A particle in a convex heptagon

The vertices are A(0, 0), B(6, 0), C(10, 1), D(10, 4), E(8, 5), F(7, 5) and G(0, 2). Bound the lowest eigenvalue λ of the continuum −∇² with hard walls.

Bounds are rounded outwards (lower ones down, upper ones up), and mean energies are rounded up. Gaps and errors come from the printed bounds.

Each side has a linear function d that vanishes on it, and a point's distance from it is d/|∇d|.

side | function | length | value at (7, 5/2) | length/distance
AB | d₁ = y | 6 | 5/2 | 12/5
BC | d₂ = 4y + 6 − x | √17 | 9 | 17/9
CD | d₃ = 10 − x | 3 | 3 | 1
DE | d₄ = 18 − x − 2y | √5 | 6 | 5/6
EF | d₅ = 5 − y | 1 | 5/2 | 2/5
FG | d₆ = 3x + 14 − 7y | √58 | 35/2 | 116/35
GA | d₇ = x | 2 | 7 | 2/7

The area is S = 36.5, the perimeter P = 25.975, and the last column adds up to Q = 10.122. As 13d₂ + 5d₄ + 6d₆ = 252, the inradius is R ≤ 252/(13√17 + 5√5 + 6√58) ≤ 2.282. With j = 2.4048255… the first zero of J₀, the classical inequalities for convex regions give:

name | inequality | bound
Hersch | λ ≥ (π/2R)² | 0.4738
Makai | λ ≥ (πP/4S)² | 0.3123
Faber–Krahn | λ ≥ πj²/S | 0.4977
Pólya–Szegő | λ ≤ j²Q/2S | 0.8019
Pólya | λ ≤ (πP/2S)² | 1.250

Next, |∇ψ|² = (1/13)(2∂xψ + 3∂yψ)² + (1/13)(3∂xψ − 2∂yψ)². The longest chords in these directions are (5/3)×(2, 3) (between F and (11/3, 0)) and (37/23)×(3, −2) (between C and (119/23, 97/23)). On a chord t×v, the squared derivative along v costs at least π²/t², so λ ≥ π²(9/325 + 529/17797) ≥ 0.5666.

Barta's bound is the infimum of −∇²φ/φ for a positive φ. With φ = d₁^0.2 d₂^0.8 d₃^0.8 d₄^0.3 d₅^0.2 d₆^0.8 d₇^0.6 that ratio is

0.16/d₁² + 2.72/d₂² + 0.16/d₃² + 1.05/d₄² + 0.16/d₅² + 9.28/d₆² + 0.24/d₇² − 1.28/(d₁d₂) + 0.24/(d₁d₄) + 0.08/(d₁d₅) + 2.24/(d₁d₆) − 1.28/(d₂d₃) + 3.36/(d₂d₄) + 1.28/(d₂d₅) + 39.68/(d₂d₆) + 0.96/(d₂d₇) − 0.48/(d₃d₄) + 3.84/(d₃d₆) + 0.96/(d₃d₇) − 0.24/(d₄d₅) − 5.28/(d₄d₆) + 0.36/(d₄d₇) − 2.24/(d₅d₆) − 2.88/(d₆d₇).

Exact Bernstein coefficients on 27 triangles show it to be at least 0.484. At (6.7, 2.6), where d = (2.6, 9.7, 3.3, 6.1, 2.4, 15.9, 6.7), it is 0.4855. This bound is below Faber–Krahn's.

Crouzeix–Raviart elements prove λ₂ ≥ 1.17, so Temple's bound is mean − variance/(1.17 − mean). The trial states are d₁d₂d₃d₄d₅d₆d₇ times a polynomial. The mean energy and variance below belong to the polynomial that is best for Temple, and Rayleigh's upper bound has its own.

degree | terms | mean | variance | Temple | Rayleigh | gap/Rayleigh | time
0 | 1 | 0.8596 | 0.491 | no bound | 0.8596 | – | 8 ms
1 | 3 | 0.8070 | 0.469 | no bound | 0.7901 | – | 9 ms
2 | 6 | 0.7894 | 0.367 | no bound | 0.7486 | – | 10 ms
4 | 15 | 0.79813 | 0.27619 | 0.0554 | 0.7229 | 92% | 20 ms
6 | 28 | 0.8014 | 0.22487 | 0.1913 | 0.7150 | 73% | 30 ms
8 | 45 | 0.8024 | 0.19407 | 0.2744 | 0.7120 | 61% | 50 ms

Lehmann–Goerisch with 976 quintic finite-element functions gives 0.7094879 ≤ λ ≤ 0.7094884. Measured from the latter, Temple's error at degree 8 is about 170 times Rayleigh's. At B, with 166.0°, ψ grows as r^1.08, but these polynomials as r².